Barta and Temple with polynomials for a Coulomb-plus-linear potential in a disc

(a) A particle in the unit disc, with ψ = 0 on the boundary, has H = −∇² + V with V = 1/r + 4r (ħ²/2m = 1). E₀ is its lowest energy with angular momentum ℓ = 1. Enclose E₀.
(b) As in (a), with V = 1/r + 8r.
(c) As in (a), with V = 1/r + 30r.

Bounds are rounded outwards (lower ones down, upper ones up), the second level without V is rounded down, and energy variances are rounded up. Gaps and percentages come from the rounded numbers as printed.

(a) Writing ψ = re^(iθ)f(r) makes f a radial function in 4 dimensions, with ∇²f = f″ + 3f′/r and weight r³.

If f > 0 inside, Barta's inequality gives E₀ ≥ inf U, where U = Hf/f.

For f = (1 − r)(1 − r/2) = 1 − 3r/2 + r²/2, Hf = 11/(2r) − 11/2 + 9r/2 − 6r² + 2r³, and
  r(2 − r)(1 − r)(U − 49/3) = 11 − 131r/3 + 58r² − 85r³/3 + 4r⁴ = (r − 2/3)²[(1 − r)(19 − 4r) + 99/20] + (289/180)(r − 8/17)² ≥ 0
so E₀ ≥ 49/3 > 16.333.

For f = (1 − r)(1 + r/3 − 2r²/3) = 1 − 2r/3 − r² + 2r³/3, Hf = 3/r + 22/3 − 7r − 2r² − 4r³ + 8r⁴/3, and
  r(1 + r)(3 − 2r)(U − 107/6) = 9 − 45r/2 − 47r²/6 + 119r³/3 − 8r⁴ = r(r − 1/2)²(95/3 − 8r) + (155/6)(r − 73/124)² + 139/2976 ≥ 0
so E₀ ≥ 107/6 > 17.833.

Without V the second level of this sector is j² > 49, with j the second zero of the Bessel function of order 1. As
  r(V − 4) = 1 − 4r + 4r² = 4(r − 1/2)² ≥ 0
H's second level is E₁ ≥ 49 + 4 = 53 = ρ. If E₁ ≥ ρ, then (H − E₀)(H − ρ) ≥ 0, so a state of mean energy η < ρ and variance σ² gives Temple's bounds η − σ²/(ρ − η) ≤ E₀ ≤ η.

For f = 1 − 9r²/4 + 5r³/4, (H − 19)f = 1/r − 1 − 17r + 44r² − 131r³/4 + 5r⁴. Averaging over the normalized measure, ⟨rⁿ⟩ = 4/(n + 4). Then
  ‖f‖² = ⟨1 − 9r²/2 + 5r³/2 + 81r⁴/16 − 45r⁵/8 + 25r⁶/16⟩ = 1 − 3 + 10/7 + 81/32 − 5/2 + 5/8 = 19/224
  (f, (H − 19)f) = ⟨1/r − 1 − 77r/4 + 95r²/2 + 17r³/4 − 461r⁴/4 + 2059r⁵/16 − 835r⁶/16 + 25r⁷/4⟩ = 4/3 − 1 − 77/5 + 95/3 + 17/7 − 461/8 + 2059/36 − 167/8 + 25/11 = −59/13860
  ‖(H − 19)f‖² = ⟨1/r² − 2/r − 33 + 122r + 271r²/2 − 2841r³/2 + 6079r⁴/2 − 3052r⁵ + 24201r⁶/16 − 655r⁷/2 + 25r⁸⟩ = 2 − 8/3 − 33 + 488/5 + 271/3 − 5682/7 + 6079/4 − 12208/9 + 24201/40 − 1310/11 + 25/3 = 695/5544
so η = 19 + (−59/13860)/(19/224) = 178223/9405 and σ² = (695/5544)/(19/224) − (472/9405)² < 1.48. Thus E₀ ≥ 178223/9405 − 1.48/(53 − 178223/9405) > 18.906.

So 18.906 ≤ E₀ ≤ 18.950, a gap of 0.30% of the kinetic energy (14.7). Numerically (uncertified) E₀ ≈ 18.9432. On the same scale the lower bounds 16.333, 17.833 and 18.906 miss it by 18%, 7.6% and 0.25%, and the upper by 0.046%.

(b) For f = (1 − r)(1 − r/2) = 1 − 3r/2 + r²/2, Hf = 11/(2r) − 11/2 + 17r/2 − 12r² + 4r³, and
  r(2 − r)(1 − r)(U − 56/3) = 11 − 145r/3 + 73r² − 128r³/3 + 8r⁴ = (r − 3/5)²[(1 − r)(376/15 − 8r) + 403/75] + 26/625 + 37r/375 ≥ 0
so E₀ ≥ 56/3 > 18.666.

For f = (1 − r)(1 + r/3 − 2r²/3) = 1 − 2r/3 − r² + 2r³/3, Hf = 3/r + 22/3 − 3r − 14r²/3 − 8r³ + 16r⁴/3, and
  r(1 + r)(3 − 2r)(U − 159/8) = 9 − 229r/8 + 17r²/8 + 191r³/4 − 16r⁴ = (r − 1/2)²[r(127/4 − 16r) + 2277/64] + (147/64)(r − 3/14)² ≥ 0
so E₀ ≥ 159/8 = 19.875.

As
  r(V − 28/5) = 1 − 28r/5 + 8r² = 8(r − 7/20)² + 1/50 ≥ 0
H's second level is E₁ ≥ 49 + 28/5 > 54 = ρ.

For f = 1 − r/4 − 7r²/4 + r³, (H − 21)f = 7/(4r) − 29/4 − 7r/2 + 143r²/4 − 35r³ + 8r⁴. Averaging over the normalized measure, ⟨rⁿ⟩ = 4/(n + 4). Then
  ‖f‖² = ⟨1 − r/2 − 55r²/16 + 23r³/8 + 41r⁴/16 − 7r⁵/2 + r⁶⟩ = 1 − 2/5 − 55/24 + 23/14 + 41/32 − 14/9 + 2/5 = 155/2016
  (f, (H − 21)f) = ⟨7/(4r) − 123/16 − 19r/4 + 817r²/16 − 721r³/16 − 789r⁴/16 + 95r⁵ − 49r⁶ + 8r⁷⟩ = 7/3 − 123/16 − 19/5 + 817/24 − 103/4 − 789/32 + 380/9 − 98/5 + 32/11 = 199/15840
  ‖(H − 21)f‖² = ⟨49/(16r²) − 203/(8r) + 645/16 + 1407r/8 − 5029r²/8 + 1141r³/4 + 22513r⁴/16 − 5117r⁵/2 + 1797r⁶ − 560r⁷ + 64r⁸⟩ = 49/8 − 203/6 + 645/16 + 1407/10 − 5029/12 + 163 + 22513/32 − 10234/9 + 3594/5 − 2240/11 + 64/3 = 437/3168
so η = 21 + (199/15840)/(155/2016) = 180418/8525 and σ² = (437/3168)/(155/2016) − (1393/8525)² < 1.77. Thus E₀ ≥ 180418/8525 − 1.77/(54 − 180418/8525) > 21.109.

So 21.109 ≤ E₀ ≤ 21.164, a gap of 0.37% of the kinetic energy (14.7). Numerically (uncertified) E₀ ≈ 21.1451. On the same scale the lower bounds 18.666, 19.875 and 21.109 miss it by 17%, 8.6% and 0.25%, and the upper by 0.13%.

(c) For f = (1 − r)(1 − 3r/5) = 1 − 8r/5 + 3r²/5, Hf = 29/(5r) − 32/5 + 153r/5 − 48r² + 18r³, and
  r(5 − 3r)(U − 121/4) = 29 − 617r/4 + 963r²/4 − 90r³ = (r − 5/12)²(647/4 − 90r) + 4(r − 23/48)² ≥ 0
so E₀ ≥ 121/4 = 30.25.

As
  r(V − 54/5) = 1 − 54r/5 + 30r² = 30(r − 9/50)² + 7/250 ≥ 0
H's second level is E₁ ≥ 49 + 54/5 > 59 = ρ.

For f = 1 − r − r²/2 + r³/2, (H − 33)f = 4/r − 30 + 55r − 13r² − 63r³/2 + 15r⁴. Averaging over the normalized measure, ⟨rⁿ⟩ = 4/(n + 4). Then
  ‖f‖² = ⟨1 − 2r + 2r³ − 3r⁴/4 − r⁵/2 + r⁶/4⟩ = 1 − 8/5 + 8/7 − 3/8 − 2/9 + 1/10 = 23/504
  (f, (H − 33)f) = ⟨4/r − 34 + 83r − 51r² − 61r³ + 161r⁴/2 − 23r⁵/4 − 93r⁶/4 + 15r⁷/2⟩ = 16/3 − 34 + 332/5 − 34 − 244/7 + 161/4 − 23/9 − 93/10 + 30/11 = −29/13860
  ‖(H − 33)f‖² = ⟨16/r² − 240/r + 1340 − 3404r + 3553r² + 580r³ − 4196r⁴ + 2469r⁵ + 2409r⁶/4 − 945r⁷ + 225r⁸⟩ = 32 − 320 + 1340 − 13616/5 + 7106/3 + 2320/7 − 2098 + 3292/3 + 2409/10 − 3780/11 + 75 = 379/770
so η = 33 + (−29/13860)/(23/504) = 41687/1265 and σ² = (379/770)/(23/504) − (58/1265)² < 10.8. Thus E₀ ≥ 41687/1265 − 10.8/(59 − 41687/1265) > 32.53.

So 32.53 ≤ E₀ ≤ 32.96, a gap of 2.8% of the kinetic energy (15.2). Numerically (uncertified) E₀ ≈ 32.797. On the same scale the lower bounds 30.25 and 32.53 miss it by 17% and 1.8%, and the upper by 1.1%.